Sum-rule bounds on the frontier π polarizability of hydantoin

Hydantoin, C₃H₄N₂O₂, has the SMILES O=C1CNC(=O)N1, whose order numbers its heavy atoms. Its heavy atoms are held planar, with these (x, y, z) in Å and their images under x → −x: O1 (0, 0.94, 2.23), C2 (0, 0.52, 1.10), C3 (0, −0.95, 0.65), N4 (0, −0.84, −0.80), C5 (0, 0.46, −1.24), O6 (0, 0.87, −2.38), N7 (0, 1.25, −0.07), H on C3 (−0.89, −1.46, 1.04). The other hydrogens lie on the outer bisectors, with N–H = 1.01 Å. π means odd in x. Ĥ is the Coulomb Hamiltonian of 10 π electrons (42 more are frozen) in 8 orbitals: π₁² π₂² π₃² π₄² π₅² of Hartree–Fock (RHF) in cc-pVDZ, and the 3 virtual π combinations closest to the STO-3G space. Its rounded integrals define a finite-basis problem, not the continuum one. Energies are in Eh, with totals counted from E(RHF) = −374.636 Eh. The Fock levels are π₁ −0.692 (27% on C3), π₂ −0.589, π₃ −0.562 (37% on O1), π₄ −0.436 (45% on N7), π₅ −0.416 (60% on N4), π₆ 0.222 (42% on C2), π₇ 0.316 (42% on C5) and π₈ 0.618 (47% each on C3 and H). Percentages are uncertified weights of orbitals on atoms (all H together) and, below, of vectors in excitations i → a of the RHF determinant (only the largest are listed).

ψ is the lowest of 1176 ¹A′ states (in Cs). An excited state n, at ω above it, has strength s = |⟨n|Z|ψ⟩|², where Z sums the electrons' coordinates. Bound α_zz = 2Σs/ω, and likewise α_yy, in atomic units, from the sums m_k = Σsωᵏ, which are expectation values in ψ, and a sharp floor under ω. Bounds are rounded outwards. Widths are taken from the printed bounds; other table entries, intermediate steps and diagnostics use unrounded values.

Z takes ψ into 1175 excited ¹A′ states, as 63% π₄ → π₆, 9.3% π₅ → π₇ and 8.8% π₅ → π₈. The lowest (43% π₅ → π₆) has ω ≥ Δ = 0.381. Both ψ and Δ come from an untimed diagonalization, and are then verified. The sums are m₀ = 5.31479, m₁ = 2.46104, m₂ = 1.25602 and m₃ = 0.733480. Putting every ω at Δ gives Unsöld's α_zz ≤ 2m₀/Δ = 10.630/0.381 ≈ 28. The mean is a₁ = m₁/m₀ = 0.46305, so by convexity α_zz ≥ 10.630/0.46305 ≈ 22.9. With the variance b₁² = m₂/m₀ − a₁² ≈ 0.02191, the worst case is a 2×2 matrix with elements a₁, b₁ and a* that has one level at Δ. That needs a* = 0.381 + 0.02191/(0.46305 − 0.381) ≈ 0.6480, so α_zz ≤ 10.630/(0.46305 − 0.02191/0.6480) ≈ 24.8. From m₃ the true element is a₂ ≈ 0.8414, and 10.630/(0.46305 − 0.02191/0.8414) ≈ 24.32 is a lower bound again. In general the sums through m_2k fix k Lanczos steps, and α_zz = 2m₀/(a₁ − b₁²/(a₂ − b₂²/…)). As the derivatives of 1/ω alternate in sign, this is too low when cut off after a_k (Gauss), and too high when closed by the a* that puts a pole at Δ (Radau):
k | a_k | b_k | a* | α_zz ≥ | ≤ | width/middle
1 | 0.4631 | 0.1480 | 0.6480 | 22.9 | 24.8 | 8.0%
2 | 0.8414 | 0.2370 | 0.6713 | 24.32 | 24.49 | 0.70%
3 | 1.297 | 0.4872 | 0.7605 | 24.401 | 24.429 | 0.11%
4 | 1.509 | 0.6402 | 0.9284 | 24.4133 | 24.4193 | 0.025%

The 4 steps take 3 ms. At k = 2, Gauss puts the rounded strengths 4.750 at 0.412 and 0.564 at 0.892, and Radau 3.515 at 0.381, 1.561 at 0.560 and 0.239 at 1.034. The uncertified spectrum's main lines are 1.40 at 0.381 (43% π₅ → π₆), 2.76 at 0.410 (43% π₄ → π₆) and 0.328 at 0.470 (67% π₅ → π₇). Radau's pole at Δ gives 75% of its bound, and the real level 30% of α_zz. The upper side has 41% of the unrounded slack. The oscillator strengths sum to 2m₁ = 4.92, against 10 active electrons.

Y takes ψ into 1175 excited ¹A′ states, as 27% π₅ → π₆, 20% π₅ → π₇ and 11% π₃ → π₇. The lowest (43% π₅ → π₆) has ω ≥ Δ = 0.381. Here m₀ = 2.672, so α_yy ≤ 5.345/0.381 ≈ 14.1, and then:
k | a_k | b_k | a* | α_yy ≥ | ≤ | width/middle
1 | 0.5486 | 0.1810 | 0.5765 | 9.74 | 10.87 | 11%
2 | 0.8190 | 0.2576 | 0.6546 | 10.50 | 10.63 | 1.2%
3 | 1.105 | 0.5085 | 0.9552 | 10.574 | 10.599 | 0.24%

By each table's last row, the difference α_zz − α_yy lies in [13.8143, 13.8453], and its sign is settled at k = 1. At a frequency ν < 0.381, 2/ω becomes 1/(ω − ν) + 1/(ω + ν). At k = 4, the ν² coefficient of α_zz lies in [141.18, 141.73], and α_zz(ν) in:
ν | k = 1 | k = 2 | k = 4
0.11 | [24.3, 26.8] | [26.11, 26.40] | [26.257, 26.273]
0.23 | [30.4, 37.4] | [34.8, 36.3] | [35.44, 35.59]
0.34 | [49.8, 109.2] | [73.7, 100.0] | [80.8, 88.5]

Changing O1–C2 from 1.21 Å (moving its two sides rigidly), with new orbitals:
O1–C2 | Δ | m₀ | a₁ | b₁ | α_zz at k = 1 | at k = 4
1.10 Å | 0.404 | 5.004 | 0.4973 | 0.149 | [20.1, 21.7] | [21.3539, 21.3578]
1.30 Å | 0.350 | 5.613 | 0.4338 | 0.153 | [25.8, 28.4] | [27.841, 27.854]
1.50 Å | 0.275 | 6.177 | 0.3823 | 0.171 | [32.3, 37.6] | [36.544, 36.591]

So α_zz rises at each step from 1.10 Å to 1.50 Å.